Raising a lower bound one operator at a time: 6 electrons in 5 orbitals of oxazole with its C1–H6 bond stretched to 1.90 Å

Oxazole (C₃H₃NO, SMILES c1cocn1, with its heavy atoms numbered from the left), with its C1–H6 bond stretched from 1.07 to 1.90 Å. Bond lengths in Å: C1–C2 1.36. We keep 6 electrons in 5 atom-centred combinations of RHF/6-31G orbitals, and freeze the other 30. They are 1 = sp(C1→C2), 2 = sp(C2→C1), 3 = sp(N), 4 = sp(C1→H6), 5 = s(H6).

Let a_p and b_p remove an up and a down electron from orbital p, and E_pq = a_p†a_q + b_p†b_q. Then H = Σ h_pq E_pq + ½ Σ (pq|rs) (E_pq E_rs − δ_qr E_ps) is defined by these rounded integrals, with h_pq = h_qp and (pq|rs) = (qp|rs) = (rs|pq). Any others are set to zero. That can drop small repulsion integrals, apart from their mean field, which we add to h. With that and the rounding, this H is only a model of the active space. Energies are in millihartree.
h11 = −2434, h22 = −2070, h33 = −2268, h44 = −2365, h55 = −1629, h12 = −629, h13 = 79, h14 = −55, h15 = −4, h23 = −9, h24 = 5, h25 = −19, h34 = −42, h35 = 3, h45 = −97
(11|11) = 845, (11|22) = 546, (11|33) = 286, (11|44) = 589, (11|55) = 256, (22|22) = 838, (22|33) = 225, (22|44) = 368, (22|55) = 199, (33|33) = 770, (33|44) = 282, (33|55) = 183, (44|44) = 704, (44|55) = 340, (55|55) = 668
(12|12) = 15, (13|13) = 2, (14|14) = 50, (15|15) = 2, (24|24) = 13, (34|34) = 2, (45|45) = 8
(11|12) = 25, (11|13) = 8, (11|14) = 3, (11|15) = 12, (11|23) = −7, (11|24) = −9, (11|25) = −4, (11|34) = 2, (11|45) = −24, (22|12) = 23, (22|13) = 3, (22|14) = −2, (22|15) = 9, (22|23) = −10, (22|24) = −57, (22|25) = −9, (22|34) = 5, (22|45) = −8, (33|12) = −3, (33|13) = 5, (33|14) = −24, (33|15) = 3, (33|24) = 7, (33|34) = −8, (33|35) = 3, (33|45) = −5, (44|12) = −6, (44|13) = 5, (44|14) = 16, (44|15) = 2, (44|23) = −4, (44|24) = 30, (44|34) = −10, (44|45) = −13, (55|14) = 7, (55|15) = −6, (55|24) = 16, (55|34) = −5, (55|45) = −10
(12|14) = 2, (12|24) = −5, (13|14) = 4, (14|15) = −6, (14|24) = −2, (24|34) = −2

E₀ is the lowest energy of this finite-basis H for 6 electrons with total spin 0. ⟨H⟩ is linear in the moments γ_pq = ⟨E_pq⟩ and Γ(pq|rs) = ⟨E_pq E_rs⟩ − δ_qr γ_ps, the spin-free one- and two-electron reduced density matrices (RDMs). As H is real, we can take the state to be real, with γ_pq = γ_qp and Γ(pq|rs) = Γ(rs|pq) = Γ(qp|sr). Minimizing ⟨H⟩ over all values of the moments that meet a chosen set of necessary conditions is a semidefinite program, and gives a lower bound (the variational 2-RDM method, or bootstrap).

Our operators are the excitations E_pq, the triplet excitations M_pq = √6 b_p†a_q, the singlet pairs S_pq = b_q a_p + b_p a_q, the triplet pairs T_pq = √6 a_q a_p, the hole pairs S† and T†, and c_p = √2 a_p and c†. The square roots only clear fractions. Averaging a state over all directions of its spin leaves γ and Γ unchanged, so we always do so, for trial states too. Then γ and Γ determine the averages of our operators' products. Normal ordering gives
⟨E_pq†E_rs⟩ = δ_pr γ_qs + Γ(qp|rs)
⟨M_pq†M_rs⟩ = 3δ_pr γ_qs − Γ(qp|rs) − 2Γ(qs|rp)

The N-representability conditions that we impose are:
- Sum rules, two for the number of electrons and one for the total spin: Σ γ_pp = 6, Σ_r Γ(pq|rr) = 5γ_pq and Σ_r Γ(pr|rq) = −γ_pq.
- Box bounds: 0 ≤ γ_pp ≤ 2, 0 ≤ Γ(pp|qq) ≤ 4, and any other γ is within ±1 and Γ within ±2.
- ⟨A†A⟩ ≥ 0 for each single operator A above.
- The square O†O has ⟨O†O⟩ ≥ 0 for every real combination O of the operators in a chosen basis, so that their moment matrix ⟨A†B⟩ is positive semidefinite. It has a block for each type of operator, and the constant 1 counts as type E. Complete blocks give the P (S, T), Q (S†, T†) and G (E, M) conditions.

This H is small enough to diagonalize, so we do that first. To make a trial state, we take the main kets of the exact lowest state, and optimize and round their amplitudes. This trial state, which we don't normalize, gives an upper bound. In its kets, pq creates the singlet pair a_p†b_q† + a_q†b_p†, and pp creates a_p†b_p†.
ψ = 200|12 33 45⟩ + 177|22 33 45⟩ + 175|11 33 45⟩ + 129|12 33 44⟩ + 123|22 33 44⟩ + 106|11 33 44⟩ + 101|12 33 55⟩ + 98|11 33 55⟩ + 82|22 33 55⟩ − 24|12 35 44⟩ − 22|22 35 44⟩ + 21|11 23 45⟩ − 21|11 35 44⟩ − 20|13 22 45⟩ − 16|25 33 44⟩ + 14|12 34 55⟩ + 13|11 23 44⟩ + 13|11 34 55⟩ − 13|13 22 44⟩ + 12|11 23 55⟩ − 12|11 25 33⟩ + 12|22 34 55⟩ − 10|13 22 55⟩ − 9|15 33 44⟩ + 8|24 33 55⟩ + 7|15 22 33⟩ + 5|14 33 55⟩ − 4|33 44 55⟩ − 3|11 24 33⟩ + 3|14 25 33⟩ + 2|13 25 44⟩
Its energy is U ≈ −9317.559, and its correlation energy, counted from the determinant of its most occupied natural orbitals, is 56. The orbitals hold 1.00, 1.01, 1.97, 1.07 and 0.94 electrons, each rounded separately. By the gap we mean U minus the lower bound, and by a gain or loss a rise or fall of the lower bound. We also solve with complete blocks beforehand, and use that bound and E₀ to judge our progress and decide when to stop.

We start with the operators that act only within orbitals {1, 2, 4, 5} or {3}:
Complete blocks: c, c†
Block E: all but E13, E23, E31, E32, E34, E35, E43 and E53
Block M: all but M13, M23, M31, M32, M34, M35, M43 and M53
Block S: all but S13, S23, S34 and S35
Block S†: all but S13†, S23†, S34† and S35†
Block T: all but T13, T23, T34 and T35
Block T†: all but T13†, T23†, T34† and T35†
The bound is then −9600.8.

At each step we look for single operators or small groups that would rule out the current minimizer, and shortlist them, mainly by cheap estimates that use ψ. We try each candidate by solving again, and keep the one that raises the bound most per operator. Those that we show or work through are picked afterwards: the winner, and a sample that favours large gains and violations. Choices are made before rounding, and ties or very near ties are broken arbitrarily. Gains, losses and computed bounds follow from the rounded gaps, so a very small gain or loss shows as zero. Moments, matrix entries, weights and other diagnostics are each rounded from unrounded values, so they can disagree in the last digits, or show as zero when small. Numbers are computed in floating point unless they are called proved. Proved bounds are rounded outwards, and the windows between them come from the printed numbers, as do percentages. By the minimizer we mean the optimal moments, taken near their analytic centre if they aren't unique.

The dual solution is a certificate: it writes ⟨H⟩ as the bound plus nonnegative terms, such as weighted squares. A term's slack is its value in ψ, so the slacks add up to the gap and show where the bound, or ψ, falls short. In a tight certificate, an operator's square can therefore have a large weight only if the operator nearly annihilates ψ. A certificate's split into squares isn't unique, so squares that we quote in different places can come from different splits.

Step 1. The gap is 283.2. We try 34 candidates, and show 7.
Slack in each block or other part of the certificate, leaving out any that rounds to zero: box bounds 271, E 4, M 2, c 5, c† 1.
Terms with most slack, taking at most one from each block: 20(2 + Γ(22|34)) has 42; 14(2 + Γ(11|34)) has 30.
(a) The minimizer has Γ(33|34) = 2 (0.12 in ψ; coefficient −16 in ⟨H⟩, counting every term with this moment), γ33 = 1.96, γ34 = 0.14, γ44 = 1.08, Γ(33|33) = 1.92, Γ(33|44) = 2.10 and Γ(34|43) = −1.03. For O = M33 + M34,
⟨O†O⟩ = [3γ33 − 3Γ(33|33)] + [3γ44 − 2Γ(33|44) − Γ(34|43)] + 2[3γ34 − 3Γ(33|34)] = 0.12 + 0.07 − 11.16 = −10.97, against 0.1 in ψ.
Adding M34 would constrain Γ(22|34), Γ(11|34), Γ(34|44), Γ(13|41) and 3 more, whose box-bound terms have slack 42 + 30 + 19 + 15 + 28 = 134. It gains 98.2.
(b) The minimizer has Γ(22|34) = −2 (0.12 in ψ; coefficient 10 in ⟨H⟩) and Γ(33|34) = 2 (0.12 in ψ; coefficient −16 in ⟨H⟩). For A = E34, B = E22 and C = E33,
⟨A†A⟩ = γ44 + Γ(34|43) = 0.05
⟨A†B⟩ = Γ(22|34) = −2, ⟨B†B⟩ = γ22 + Γ(22|22) = 1.43
⟨A†C⟩ = γ34 + Γ(33|34) = 2.14, ⟨B†C⟩ = Γ(22|33) = 1.98, ⟨C†C⟩ = γ33 + Γ(33|33) = 3.88
So O = A + 0.8B − 0.6C has ⟨O†O⟩ = −5.3, against 0.37 in ψ.
Adding E34 would constrain Γ(22|34), Γ(11|34), Γ(34|44), Γ(33|34) and 2 more, whose box-bound terms have slack 42 + 30 + 19 + 11 + 16 = 118. It gains 116.8.
Gains from other candidates: S23 → 52.4; S23† → 67.1; T13 and T23 → 8.5; T23† → 3.1; T34† → 8.7.
We keep E34, which moves an electron from sp(C1→H6) to sp(N). Since E34 puts an electron into the nearly full sp(N), it nearly annihilates ψ, and its square averages to only 0.024 there. The new certificate has E34 in the square of E34 + 0.64 E22 − 0.1 E24 − 1.29 + …, with weight 20, and its cross terms with E34 supply all of the coefficient −4 of Γ(24|43) in ⟨H⟩.

Step 2. The gap is 166.4. We try 31 candidates, and show 9.
Terms with most slack: 12(2 − Γ(22|23)) has 23; 10(2 − Γ(13|55)) has 21.
(a) The minimizer has Γ(13|55) = 2 (−0.11 in ψ; coefficient 0 in ⟨H⟩), Γ(11|13) = −2 (−0.06 in ψ; coefficient 16 in ⟨H⟩), γ11 = 0.99, γ55 = 0.95, Γ(11|11) = 0.39, Γ(11|55) = 0.97, Γ(13|31) = −0.97 and Γ(55|55) = 0.21. For O = E31 + 0.7 E11 − 0.7 E55,
⟨O†O⟩ = [γ11 + Γ(13|31)] + 0.49[γ11 + Γ(11|11)] + 0.49[γ55 + Γ(55|55)] + 1.4Γ(11|13) − 1.4Γ(13|55) − 0.98Γ(11|55) = 0.02 + 0.68 + 0.57 − 2.80 − 2.80 − 0.95 = −5.28, against 0.41 in ψ.
Adding E31 would constrain Γ(13|55), Γ(13|14), Γ(13|41), Γ(11|13) and Γ(13|22), whose box-bound terms have slack 21 + 16 + 15 + 12 + 9 = 73. It gains 72.7.
(b) The minimizer has Γ(23|33) = −2 (0.10 in ψ; coefficient 0 in ⟨H⟩) and Γ(13|22) = 2 (−0.16 in ψ; coefficient 6 in ⟨H⟩). For A = M23, B = M33 and C = M21,
⟨A†A⟩ = 3γ33 − 2Γ(22|33) − Γ(23|32) = 2.92
⟨A†B⟩ = −3Γ(23|33) = 6, ⟨B†B⟩ = 3γ33 − 3Γ(33|33) = 0.11
⟨A†C⟩ = 3γ13 − Γ(12|23) − 2Γ(13|22) = −6.09, ⟨B†C⟩ = −Γ(12|33) − 2Γ(13|32) = 0.00, ⟨C†C⟩ = 3γ11 − 2Γ(11|22) − Γ(12|21) = 1.18
So O = A − 0.9B + 0.8C has ⟨O†O⟩ = −17, against 4.1 in ψ.
Adding M23 would constrain Γ(22|23), Γ(23|33), Γ(23|55), Γ(11|23) and Γ(13|22), whose box-bound terms have slack 23 + 17 + 17 + 11 + 9 = 77. It gains 34.6.
(c) The minimizer has Γ(23|33) = −2 (0.10 in ψ; coefficient 0 in ⟨H⟩), γ22 = 1.01, γ23 = 0.14, γ33 = 1.96, Γ(22|33) = 1.98, Γ(23|32) = −1.00 and Γ(33|33) = 1.93. For O = M32 − M33,
⟨O†O⟩ = [3γ22 − 2Γ(22|33) − Γ(23|32)] + [3γ33 − 3Γ(33|33)] − 2[3γ23 − 3Γ(23|33)] = 0.07 + 0.09 − 12.84 = −12.68, against 0.1 in ψ.
Adding M32 would constrain Γ(22|23), Γ(23|33), Γ(23|55), Γ(11|23) and Γ(13|22), whose box-bound terms have slack 23 + 17 + 17 + 11 + 9 = 77. It gains 47.6.
Gains from other candidates: E13 → 62.3; E32 → 70.7; M31 → 62.0; M53 → 37.0; S23 → 35.1; S34 → 19.4.
We keep E31, which moves an electron from sp(C1→C2) to sp(N). To see why E31 and the constant go together, note that E31|11 23 45⟩ = −|12 33 45⟩. These kets have amplitudes 21 and 200 in ψ, so they cancel in E31 + 0.1. Its square averages to 0.013 in ψ, against 0.025 for E31 alone. The new certificate has E31 in the square of E31 − 0.28 E34 + 0.06 E41 + 0.24 + …, with weight 63, and its cross terms with E31 supply all of the coefficient 8 of Γ(13|41) in ⟨H⟩.

Step 3. The gap is 93.7. We try 30 candidates, and show 9.
(a) The minimizer has Γ(33|35) = −2 (−0.11 in ψ; coefficient 6 in ⟨H⟩), γ33 = 1.96, γ35 = −0.11, γ55 = 0.95, Γ(33|33) = 1.92, Γ(33|55) = 1.86 and Γ(35|53) = −0.89. For O = M33 − M35,
⟨O†O⟩ = [3γ33 − 3Γ(33|33)] + [3γ55 − 2Γ(33|55) − Γ(35|53)] − 2[3γ35 − 3Γ(33|35)] = 0.12 + 0.02 − 11.34 = −11.20, against 0.1 in ψ.
Adding M35 would constrain Γ(23|55) and Γ(33|35), whose box-bound terms have slack 17 + 11 = 28. It gains 26.7.
(b) The minimizer has Γ(23|33) = −2 (0.10 in ψ; coefficient 0 in ⟨H⟩), γ22 = 1.01, γ23 = 0.14, Γ(22|33) = 1.97 and Γ(23|32) = −1.00. For O = M32 − M33,
⟨O†O⟩ = [3γ22 − 2Γ(22|33) − Γ(23|32)] + [3γ33 − 3Γ(33|33)] − 2[3γ23 − 3Γ(23|33)] = 0.09 + 0.12 − 12.84 = −12.63, against 0.1 in ψ.
Adding M32 would constrain Γ(22|23), Γ(23|33), Γ(23|55) and Γ(11|23), whose box-bound terms have slack 23 + 17 + 17 + 11 = 68. It gains 63.0.
(c) The minimizer has Γ(35|55) = 1.06 (−0.05 in ψ; coefficient 0 in ⟨H⟩) and Γ(55|55) = 0.21. For O = E53 − 0.9 E55 + 0.7 E33,
⟨O†O⟩ = [γ33 + Γ(35|53)] + 0.81[γ55 + Γ(55|55)] + 0.49[γ33 + Γ(33|33)] − 1.8[γ35 + Γ(35|55)] + 1.4Γ(33|35) − 1.26Γ(33|55) = 1.07 + 0.94 + 1.90 − 1.71 − 2.80 − 2.34 = −2.94, against 1.7 in ψ.
Adding E53 would constrain Γ(33|35), whose box-bound term has slack 11. It gains 9.4.
Gains from other candidates: E32 → 72.6; E43 → 2.4; M43 → 3.8; S13 → 16.1; S23 → 34.5; T13 → 15.9.
We keep E32, which moves an electron from sp(C2→C1) to sp(N). Note that E32|13 22 45⟩ = −|12 33 45⟩. These kets have amplitudes −20 and 200 in ψ, so they cancel in E32 − 0.1. Its square averages to 0.014 in ψ, against 0.024 for E32 alone. The new certificate has E32 in the square of E32 − 0.8 E31 + 0.29 E34 − 0.15 + …, with weight 163, and its cross terms with E32 supply −260 of the coefficient −1258 of γ12 in ⟨H⟩.

In tables, O combines the new operators, and perhaps some already in the basis, so that its square has a negative average at the minimizer.

Step 4. The gap is 21.12. We try 28 candidates, and show 6.
Terms with most slack: 5.6(2 + Γ(33|35)) has 11.
The off-diagonal moments that lower the minimizer's energy most, relative to ψ, are Γ(33|35) = −2 (−0.11 in ψ; coefficient 6 in ⟨H⟩), γ13 = −0.141 (−0.111 in ψ; coefficient 158 in ⟨H⟩), Γ(22|23) = 0.18 (0.05 in ψ; coefficient −20 in ⟨H⟩) and Γ(11|13) = −0.19 (−0.06 in ψ; coefficient 16 in ⟨H⟩).
The minimizer has Γ(14|43) = −0.08 (0.06 in ψ; coefficient 0 in ⟨H⟩) and Γ(24|43) = 0.08 (−0.05 in ψ; coefficient −4 in ⟨H⟩). For A = E41, B = E42 and C = E43,
⟨A†A⟩ = γ11 + Γ(14|41) = 0.45
⟨A†B⟩ = γ12 + Γ(14|42) = 0.46, ⟨B†B⟩ = γ22 + Γ(24|42) = 0.47
⟨A†C⟩ = γ13 + Γ(14|43) = −0.22, ⟨B†C⟩ = γ23 + Γ(24|43) = 0.21, ⟨C†C⟩ = γ33 + Γ(34|43) = 0.92
So O = A − B + 0.4C has ⟨O†O⟩ = −0.20, against 0.089 in ψ.
Adding E43 gains 3.07.
Other candidates:
add | O | ⟨O†O⟩ | in ψ | gain
E35 | E35 − 0.8 E55 + 0.5 E33 | −5.0 | 0.12 | 16.08
M35 | M33 − M35 | −11 | 0.1 | 11.27
M53 | M33 − 0.8 M53 | −7.5 | 1.6 | 15.49
S35 | S55 − 0.9 S35 | −6.0 | 1.3 | 13.82
S35† | S35† − 0.9 S55† | −7.1 | 0.32 | 15.52
We keep E35, which moves an electron from s(H6) to sp(N). Note that E35|12 35 44⟩ = E45|12 33 45⟩ and E35|13 25 44⟩ = −0.5 E45|12 33 45⟩. In ψ, |12 35 44⟩, |13 25 44⟩ and |12 33 45⟩ have amplitudes −24, 2 and 200, so they cancel in E35 + 0.12 E45. Its square averages to 0.0065 in ψ, against 0.032 for E35 alone. The new certificate has E35 in the square of E35 − 0.35 E32 + 0.27 E31 + 0.15 E45 + …, with weight 92.

If a square averages to −v at the minimizer, forcing it up to zero should raise the bound by about kv²/2, where k is its stiffness. A new operator often gains more than that, since it allows other squares too. One extra solve gives the stiffness of every square: 1/k = gᵀ(∇²Φ)⁻¹g, where g is the gradient of that average with respect to the independent moments, and Φ = −μ Σ log det is the interior-point solver's barrier, summed over the blocks and scalar inequalities, at the central path's point with μ = gap/200. These estimates can be a poor guide, so we leave them out at steps where box bounds account for much of the gap, and out of a step's table, or its set of worked examples, if that has an estimate far above the gap.

Step 5. The gap is 5.04. We try 28 candidates, and show 6.
Terms with most slack: the square of E31 − 0.7 E32 − 0.68 E55 + 0.47 E11 + … with weight 105 has 1.2; the square of M55 + 0.96 M44 + 0.81 M12 + 0.79 M21 + … with weight 23 has 0.8; the square of T12† − 0.43 T24† − 0.31 T14† + 0.29 T15† + … with weight 66 has 0.36.
Off the diagonal, the energy is lowered most by γ13 = −0.128 (−0.111 in ψ; coefficient 158 in ⟨H⟩), γ34 = 0.128 (0.118 in ψ; coefficient −84 in ⟨H⟩) and Γ(14|41) = −0.549 (−0.534 in ψ; coefficient 50 in ⟨H⟩).
add | lowest eigenvector of the enlarged matrix | eigenvalue −v | eigenvector's square in ψ | k | kv²/2 | gain
E13 | 0.7 E11 − 0.4 E33 + 0.4 E22 + 0.1 E13 + … | −0.015 | 0.0033 | 8800 | 1.0 | 2.05
M13 | 0.5 M12 + 0.5 M21 + 0.3 M33 − 0.2 M13 + … | −0.027 | 0.0082 | 1400 | 0.51 | 1.09
M31 | 0.8 M31 − 0.3 M11 − 0.3 M12 − 0.3 M22 + … | −0.091 | 0.0069 | 110 | 0.46 | 1.02
M34 | 0.7 M34 + 0.6 M45 − 0.1 M25 − 0.1 M33 + … | −0.086 | 0.0059 | 41 | 0.15 | 0.21
M35 | 0.7 M35 − 0.6 M45 − 0.2 M54 + 0.2 M25 + … | −0.024 | 0.0049 | 140 | 0.04 | 0.09
M53 | 0.5 M54 − 0.5 M51 + 0.4 M52 − 0.1 M53 + … | −0.022 | 0.0071 | 980 | 0.24 | 0.38
We keep E13, which moves an electron from sp(N) to sp(C1→C2).

Step 6. The gap is 2.992. We try 25 candidates, and show 10.
Slack by part: E 1.71, M 0.63, S 0.17, S† 0.22, T† 0.26.
Off the diagonal, the energy is lowered most by γ13 = −0.117 (−0.111 in ψ; coefficient 158 in ⟨H⟩), γ34 = 0.130 (0.118 in ψ; coefficient −84 in ⟨H⟩), Γ(14|14) = −0.012 (0.000 in ψ; coefficient 50 in ⟨H⟩) and Γ(14|41) = −0.544 (−0.534 in ψ; coefficient 50 in ⟨H⟩).
add | eigenvector | −v | in ψ | k | kv²/2 | gain
E23 | 0.5 E23 + 0.5 E13 − 0.3 E22 + 0.3 E21 + … | −0.035 | 0.0045 | 660 | 0.40 | 0.668
M13 | 0.5 M12 − 0.4 M11 + 0.3 M33 − 0.1 M13 + … | −0.026 | 0.0058 | 1400 | 0.47 | 0.830
M23 | 0.6 M12 − 0.5 M11 + 0.3 M33 + 0.1 M23 + … | −0.029 | 0.0060 | 1000 | 0.42 | 0.717
M31 | 0.8 M31 − 0.3 M11 + 0.2 M55 − 0.2 M21 + … | −0.054 | 0.010 | 180 | 0.26 | 0.461
M34 | 0.8 M34 + 0.6 M45 + 0.1 M24 + 0.1 M12 + … | −0.077 | 0.0058 | 55 | 0.16 | 0.297
S23† | 0.8 S23† − 0.3 S22† + 0.3 S11† − 0.3 S14† + … | −0.035 | 0.0068 | 690 | 0.42 | 0.755
S34† | 0.7 S34† − 0.4 S44† + 0.4 S25† + 0.3 S15† + … | −0.022 | 0.0025 | 520 | 0.13 | 0.161
T23† | 0.8 T23† + 0.6 T12† + 0.2 T24† − 0.2 T15† + … | −0.024 | 0.0051 | 1700 | 0.49 | 0.700
T34† | 0.7 T34† + 0.4 T15† − 0.4 T45† + 0.3 T25† + … | −0.021 | 0.0074 | 470 | 0.10 | 0.131
T35† | 0.8 T35† − 0.4 T45† − 0.3 T24† − 0.3 T14† + … | −0.021 | 0.0066 | 610 | 0.13 | 0.188
We keep M13, which moves an electron from sp(N) to sp(C1→C2) and flips its spin. The new certificate has M13 in the square of M11 − 0.57 M12 + 0.31 M21 + 0.08 M13 + …, with weight 120, and its cross terms with M13 supply 61 of the coefficient 158 of γ13 in ⟨H⟩.

Step 7. The gap is 2.162. We try 27 candidates, and show 7.
Terms with most slack: the square of E11 + 0.56 E22 + 0.21 E31 − 1.62 + … with weight 347 has 0.37; the square of M11 − 0.49 M12 + 0.47 M21 + 0.15 M22 + … with weight 146 has 0.24.
Off the diagonal, the energy is lowered most by γ13 = −0.117 (−0.111 in ψ; coefficient 158 in ⟨H⟩), Γ(14|41) = −0.550 (−0.534 in ψ; coefficient 50 in ⟨H⟩) and γ34 = 0.126 (0.118 in ψ; coefficient −84 in ⟨H⟩).
add | eigenvector | −v | in ψ | k | kv²/2 | gain
E43 | 0.5 E44 − 0.4 E33 − 0.3 E34 − 0.2 E43 + … | −0.010 | 0.0017 | 4200 | 0.21 | 0.313
E53 | 0.5 E34 − 0.3 E55 − 0.3 E44 − 0.1 E53 + … | −0.0057 | 0.0042 | 5700 | 0.093 | 0.279
M34 | 0.8 M34 + 0.3 M45 + 0.3 M15 + 0.3 M25 + … | −0.032 | 0.0059 | 100 | 0.051 | 0.134
M35 | 0.7 M35 − 0.3 M24 − 0.3 M11 − 0.3 M14 + … | −0.028 | 0.0053 | 150 | 0.059 | 0.124
S23† | 0.8 S23† + 0.3 S11† − 0.3 S22† + 0.2 S33† + … | −0.011 | 0.0028 | 1100 | 0.067 | 0.242
T13, T34, T35 | 0.8 T45 − 0.4 T12 + 0.2 T24 − 0.2 T14 + … | −0.0027 | 0.0041 | 9700 | 0.035 | 0.036
T23† | 0.8 T23† + 0.4 T12† − 0.2 T15† − 0.2 T25† + … | −0.0082 | 0.0029 | 4100 | 0.14 | 0.222
We keep E43, which moves an electron from sp(N) to sp(C1→H6).

Step 8. The gap is 1.849. We try 26 candidates.
Slack by part: E 1.01, M 0.41, S 0.18, S† 0.17, T† 0.08.
As a check, we then solve for each operator not yet in block E, with these gains: E23 → 0.170; E53 → 0.136.
And for each not yet in block M: M23 → 0.031; M31 → 0.097; M32 → 0.107; M34 → 0.116; M35 → 0.148; M43 → 0.066; M53 → 0.036.
And for each not yet in block S: S13 → 0.019; S23 → 0.039; S34 → 0.045; S35 → 0.022.
And for each not yet in block S†: S13† → 0.162; S23† → 0.108; S34† → 0.077; S35† → 0.073.
And for each not yet in block T†: T13† → 0.075; T23† → 0.078; T34† → 0.103; T35† → 0.032.
The best of these is also the best of our candidates. We keep E23, which moves an electron from sp(N) to sp(C2→C1). The operator E23 + E13 puts an electron into the bonding combination of sp(C2→C1) and sp(C1→C2), φ2 + φ1 (where φ_p is orbital p), which already holds 1.99 electrons. So its square averages to only 0.021 in ψ, against 1.0 for E23 alone.

Step 9. The gap is 1.679. We try 25 candidates, and show 6.
add | eigenvector | −v | in ψ | k | kv²/2 | gain
M32 | 0.8 M32 − 0.3 M21 + 0.2 M54 + 0.2 M15 + … | −0.0038 | 0.0027 | 1600 | 0.012 | 0.037
M43 | 0.6 M33 − 0.4 M44 − 0.4 M54 + 0.1 M43 + … | −0.0051 | 0.0027 | 7500 | 0.10 | 0.145
M53 | 0.6 M54 − 0.5 M45 − 0.5 M55 − 0.08 M53 + … | −0.0023 | 0.0014 | 2700 | 0.007 | 0.020
S34 | 0.6 S12 − 0.5 S44 − 0.3 S22 + 0.1 S34 + … | −0.0036 | 0.0017 | 10000 | 0.065 | 0.077
S23† | 0.7 S23† + 0.6 S44† + 0.3 S45† + 0.09 S24† + … | −0.011 | 0.0012 | 560 | 0.034 | 0.055
T34†, T35† | 0.7 T34† + 0.6 T35† − 0.4 T45† − 0.3 T12† + … | −0.0063 | 0.00015 | 4100 | 0.081 | 0.085
We keep M43, which moves an electron from sp(N) to sp(C1→H6) and flips its spin. The new certificate has M43 in the square of M44 + 0.92 M55 + 0.85 M11 − 0.14 M43 + …, with weight 33, and its cross terms with M43 supply −27 of the coefficient −84 of γ34 in ⟨H⟩.

Step 10. The gap is 1.534. We try 23 candidates, and show 7.
Terms with most slack: the square of E11 + 0.7 E22 − 0.33 E55 − 1.33 + … with weight 260 has 0.35; the square of M11 + 0.6 M22 − 0.25 M12 − 0.2 M44 + … with weight 89 has 0.18.
Off the diagonal, the energy is lowered most by γ13 = −0.115 (−0.111 in ψ; coefficient 158 in ⟨H⟩), Γ(14|41) = −0.546 (−0.534 in ψ; coefficient 50 in ⟨H⟩) and Γ(14|14) = −0.009 (0.000 in ψ; coefficient 50 in ⟨H⟩).
add | eigenvector | −v | in ψ | k | kv²/2 | gain
E53 | 0.4 E55 − 0.4 E52 − 0.4 E11 + 0.08 E53 + … | −0.0014 | 0.0016 | 25000 | 0.025 | 0.091
M23 | 0.5 M22 − 0.4 M21 + 0.3 M51 − 0.2 M23 + … | −0.0021 | 0.0030 | 10000 | 0.022 | 0.076
M31 | 0.7 M31 + 0.4 M45 + 0.3 M55 − 0.2 M54 + … | −0.0067 | 0.0020 | 790 | 0.018 | 0.056
M35 | 0.7 M35 + 0.4 M44 − 0.3 M11 + 0.3 M54 + … | −0.0083 | 0.0014 | 130 | 0.004 | 0.055
S13, S34 | 0.6 S44 + 0.5 S11 − 0.4 S12 − 0.4 S45 + … | −0.0049 | 0.0019 | 8300 | 0.10 | 0.098
S23† | 0.7 S23† + 0.6 S44† + 0.3 S45† + 0.08 S11† + … | −0.0085 | 0.0010 | 550 | 0.020 | 0.048
S35† | 0.7 S35† + 0.4 S11† − 0.3 S22† − 0.3 S55† + … | −0.0049 | 0.00078 | 1400 | 0.017 | 0.026
We keep E53, which moves an electron from sp(N) to s(H6).

Step 11. The gap is 1.443. We try 21 candidates, and show 9.
add | eigenvector | −v | in ψ | k | kv²/2 | gain
M34 | 0.7 M34 − 0.4 M12 + 0.3 M11 − 0.3 M54 + … | −0.0044 | 0.0019 | 2000 | 0.019 | 0.068
M35 | 0.7 M35 + 0.6 M54 + 0.3 M44 + 0.1 M45 + … | −0.026 | 0.0036 | 120 | 0.041 | 0.099
M53 | 0.6 M45 − 0.5 M54 + 0.4 M55 + 0.1 M53 + … | −0.0064 | 0.0017 | 3000 | 0.061 | 0.158
S34 | 0.5 S44 − 0.5 S12 − 0.4 S45 − 0.1 S34 + … | −0.0036 | 0.0017 | 10000 | 0.065 | 0.081
S34, S35 | 0.5 S45 − 0.5 S44 − 0.4 S55 + 0.3 S12 + … | −0.0054 | 0.0015 | 4400 | 0.064 | 0.117
S13† | 0.7 S13† + 0.5 S44† − 0.3 S55† + 0.2 S12† + … | −0.0052 | 0.0013 | 640 | 0.009 | 0.038
S34† | 0.7 S34† − 0.6 S55† − 0.3 S45† + 0.2 S44† + … | −0.019 | 0.0009 | 270 | 0.049 | 0.075
S35† | 0.7 S35† − 0.5 S55† + 0.3 S11† − 0.2 S22† + … | −0.0067 | 0.00065 | 2800 | 0.063 | 0.079
T34† | 0.7 T34† − 0.6 T45† − 0.2 T12† + 0.1 T24† + … | −0.0032 | 0.00038 | 5200 | 0.027 | 0.027
We keep M53, which moves an electron from sp(N) to s(H6) and flips its spin. The operator M53 + 1.1 M43 puts an electron into the bonding combination of s(H6) and sp(C1→H6), φ5 + 1.1φ4, which already holds 1.87 electrons. So its square averages to only 0.88 in ψ, against 3.1 for M53 alone.

With 11 operators added, the bound is −9318.844 and the gap is 1.285. We stop here, because little is left to gain in this way.

To judge what completing one block would gain, we can add up kv²/2 over the negative eigenvectors that it would have at the last minimizer:
block | lowest eigenvalue | Σ kv²/2 | gain
M | −0.0091 | 0.042 | 0.154
S | −0.0049 | 0.10 | 0.109
S† | −0.0067 | 0.034 | 0.107
T | −0.000067 | <0.001 | 0.000
T† | −0.0028 | 0.018 | 0.039
Completing every block, which gives all of P, Q and G, would leave a gap of 0.985. Adding the T1 and T2 conditions as well, ⟨O†O + OO†⟩ ≥ 0 for every cubic O, would leave 0.347.

To see which of the first 10 choices still matter, we take each out of the final basis in turn:
operators | gain when added | loss if removed now
E34 | 116.8 | 0.569
E31 | 72.7 | 0.475
E32 | 72.6 | 0.392
E35 | 16.08 | 0.366
E13 | 2.05 | 0.587
M13 | 0.830 | 0.257
E43 | 0.313 | 0.133
E23 | 0.170 | 0.138
M43 | 0.145 | 0.134
E53 | 0.091 | 0.230

A cheaper search takes the candidate with the highest score per operator at each step, without trying the others. Let −v be the lowest eigenvalue that the candidate's block would have at the minimizer, and s the average in ψ of that eigenvector's square. To offset the factors √6, we divide the violations in blocks M, T and T† by 3 before comparing them. From the same start, each score picks up to 11 operators, and stops sooner if it finds no candidate that fits. These are its picks, and the gap after each:
By the violation v: S23† → 216.1; S35† → 186.8; S13† → 122.6; S34† → 96.2; E32 → 40.5; E34 → 10.60; E31 → 3.57; E43 → 2.686; E35 → 2.467; E13 → 1.725; E23 → 1.591.
By the relative violation v/(v + s): T13† → 275.3; S23† → 208.2; T35† → 176.5; T23† → 168.8; S34† → 122.6; E32 → 96.4; S35† → 30.6; M31 → 11.32; T23 → 3.28; T34† → 2.864; E34 → 2.354.
By their product v²/(v + s): S23† → 216.1; S35† → 186.8; S13† → 122.6; S34† → 96.2; E32 → 40.5; E34 → 10.60; E31 → 3.57; E35 → 3.02; S13 → 2.560; E23 → 1.827; S34 → 1.725.
The search above left 1.285 after 11 operators.

The sum-of-squares certificate for the conditions that we chose, rounded to rational numbers and verified in exact arithmetic, proves E₀ ≥ −9318.845. These are some of its main squares:
weight | operator | slack
660 | E11 − 0.36 E12 + 0.35 E21 − 1.18 + … | 0.27
237 | E22 − 0.45 E21 + 0.43 E12 − 0.6 + … | 0.12
205 | M11 + 0.39 M22 + 0.36 M21 − 0.33 M12 + … | 0.21
190 | E55 + 0.36 E45 − 0.29 E54 − 0.89 + … | 0.10
75 | S12† + 0.57 S22† + 0.56 S11† + 0.11 S44† + … | 0.04
46 | S12 − 0.61 S22 − 0.53 S11 − 0.2 S44 + … | 0.08
The operator E11 − E12 takes an electron from the antibonding combination of sp(C1→C2) and sp(C2→C1), φ1 − φ2, which holds only 0.02 electrons. So its square averages to only 0.039 in ψ, against 1.4 for E11 alone.

With the trial state, we have proved −9318.845 ≤ E₀ ≤ −9317.558, a window of 1.287, or 2.3% of ψ's correlation energy. Our earlier diagonalization gave E₀ ≈ −9317.906, so the lower bound is off by 0.939 and the upper by 0.348.